Casimir inequalities for the spin-(½, 2, ½) Heisenberg triangular tube

Each cell n ∈ ℤ has spins aₙ, bₙ and cₙ of lengths ½, 2 and ½ (ħ = 1), and

H = Σₙ [aₙ·aₙ₊₁ + bₙ·bₙ₊₁ + cₙ·cₙ₊₁ + aₙ·bₙ + bₙ·cₙ + aₙ·cₙ].

Bound the ground-state energy per cell, e, in exact rationals by adding angular momenta.

Bounds and percentage ranges are rounded outwards (lower ends down, upper ends up), but a fraction's decimal after ≈ is rounded to the nearest. The gap and percentages come from the printed bounds.

Averaged over n, let x = ⟨aₙ·aₙ₊₁ + cₙ·cₙ₊₁⟩/2, y = ⟨bₙ·bₙ₊₁⟩, z = ⟨aₙ·bₙ + bₙ·cₙ⟩/2 and u = ⟨aₙ·cₙ⟩, so that e = 2x + y + 2z + u. A block here is two groups of spins, with one coupling inside each and one between them. The pairs in a group of total length A add up to [A(A + 1) − Σs(s + 1)]/2, and groups of lengths A ≥ B have a scalar product in [−B(A + 1), AB]. A block's lowest level, averaged over its images under the lattice's symmetries, is a linear inequality on the means, and a linear program combines these.

Single bonds give x ≥ −3/4, y ≥ −6, z ≥ −3/2 and u ≥ −3/4, so e ≥ −3/2 − 6 − 3 − 3/4 = −45/4 = −11.25.

Blocks of three spins:
- a₂·(a₁ + a₃) ≥ −½×(1 + 1), so x ≥ −1/2 (the last optimum had −3/4).
- a₁·(b₁ + a₂) ≥ −½×(5/2 + 1), so x + z ≥ −7/4 (was −9/4).
- b₂·(b₁ + b₃) ≥ −2×(4 + 1), so y ≥ −5 (was −6).
- With a₁ + c₁ of length 0 or 1, b₁·(a₁ + c₁) + 3 a₁·c₁ is at least 0 − 9/4 = −9/4 or −3 + 3/4 = −9/4, so 2z + 3u ≥ −9/4 (was −21/4).
Then e = (2/3)x + (4/3)(x + z) + y + (1/3)(2z + 3u) ≥ −1/3 − 7/3 − 5 − 3/4 = −101/12 ≈ −8.4167. An optimal point is x = −1/2, y = −5, z = −5/4, u = 1/12.

Blocks of four spins:
- a₂·(a₁ + b₂ + a₃) ≥ −½×(3 + 1), so 2x + z ≥ −2 (was −9/4).
- b₂·(b₁ + a₂ + b₃) ≥ −2×(9/2 + 1), so 2y + z ≥ −11 (was −45/4).
Then e = (1/3)x + (5/6)(2x + z) + (1/2)(2y + z) + (1/3)(2z + 3u) ≥ −1/6 − 5/3 − 11/2 − 3/4 = −97/12 ≈ −8.0833. An optimal point is x = −1/2, y = −5, z = −1, u = −1/12. Such blocks of five or six gain nothing in x, y, z and u alone.

Bring in the uncoupled p = ⟨aₙ·bₙ₊₁ + bₙ·aₙ₊₁ + bₙ·cₙ₊₁ + cₙ·bₙ₊₁⟩/4 and q = ⟨bₙ·bₙ₊₂⟩, which must cancel in the end:
- With b₁ + a₂ + c₂ + b₃ of length 0, 1, 2, 3, 4 or 5, 5 b₂·(b₁ + a₂ + c₂ + b₃) + 2 (b₁·a₂ + b₁·c₂ + b₁·b₃ + a₂·c₂ + a₂·b₃ + c₂·b₃) is at least −27/2, −53/2, −75/2, −83/2, −87/2 or −87/2, so 5y + 5z + u + 4p + q ≥ −87/4.
- With a₁ + c₁ of length 0 or 1, −b₂·(a₁ + c₁) + 2 a₁·c₁ is at least 0 − 3/2 = −3/2 or −2 + 1/2 = −3/2, so u − p ≥ −3/4.
- b₁·b₃ ≤ 2×2, so q ≤ 4.
Then e = (2x + z) + (1/5)(5y + 5z + u + 4p + q) + (4/5)(u − p) − (1/5)q ≥ −2 − 87/20 − 3/5 − 4/5 = −31/4 = −7.75. An optimal point is x = −1/2, y = −14/3, z = −1, u = −1/12, p = 2/3, q = 4.

All two-group blocks of up to six among seven consecutive spins (ordered a₁, b₁, c₁, a₂, …), with 10 unknowns, stay at −31/4. The uncoupled p and q were picked with hindsight, by trying subsets of the means in this program's certificate.

From above, take products of blocks in which two groups at full length are coupled to their least total spin. The projection theorem gives the moments, and a bond between blocks has their product. Periods of 1, 2 and 3 cells were searched.
- Single spins, repeated every two cells: point a₁, c₁, b₂ up and b₁, a₂, c₂ down. Then x = −1/4, y = −4, z = −1 and u = 1/4, so e ≤ −25/4 = −6.25.
- Pairs: nothing lower was found.
- Up to four spins: nothing lower was found.

Numerically, weighted clusters of 9 spins certify e ≥ −7.660 (0.5 s for the best cluster tried), and a matrix-product state of bond dimension 32 certifies e ≤ −7.341 (2 s). The gap between the rational bounds −31/4 and −25/4 is 1.50, about 20% of |e| ≈ 7.341. By the numerical bounds, the rational lower bound's own error is 6 to 28% of that gap.

The matrix-product state has x = −0.3350, y = −4.4915, z = −1.1995, u = 0.2191, p = 0.9160 and q = 3.4036 (uncertified). Its excess over −31/4, which includes its own error, is the sum of each inequality's slack times its multiplier:

inequality | slack | multiplier | product
2x + z ≥ −2 | 0.1305 | 1 | 0.1305
5y + 5z + u + 4p + q ≥ −87/4 | 0.5817 | 1/5 | 0.1163
u − p ≥ −3/4 | 0.0531 | 4/5 | 0.0425
q ≤ 4 | 0.5964 | 1/5 | 0.1193

These products, from the rounded means, add up to 0.4086.

With coupling J on the u bonds, e = 2x + y + 2z + Ju. Keep to coupled pairs. Other blocks then matter too:
- b₂·(b₁ + a₂ + c₂ + b₃) ≥ −2×(5 + 1), so y + z ≥ −6.
- a₂·(a₁ + c₂ + a₃) ≥ −½×(3/2 + 1), so 2x + u ≥ −5/4.

J | optimal x, y, z, u | e ≥
0 to 3 | −1/2, −5, −1, −1/12 | −8 − (1/12)J
3 to 4 | −1/2, −5, −3/4, −1/4 | −15/2 − (1/4)J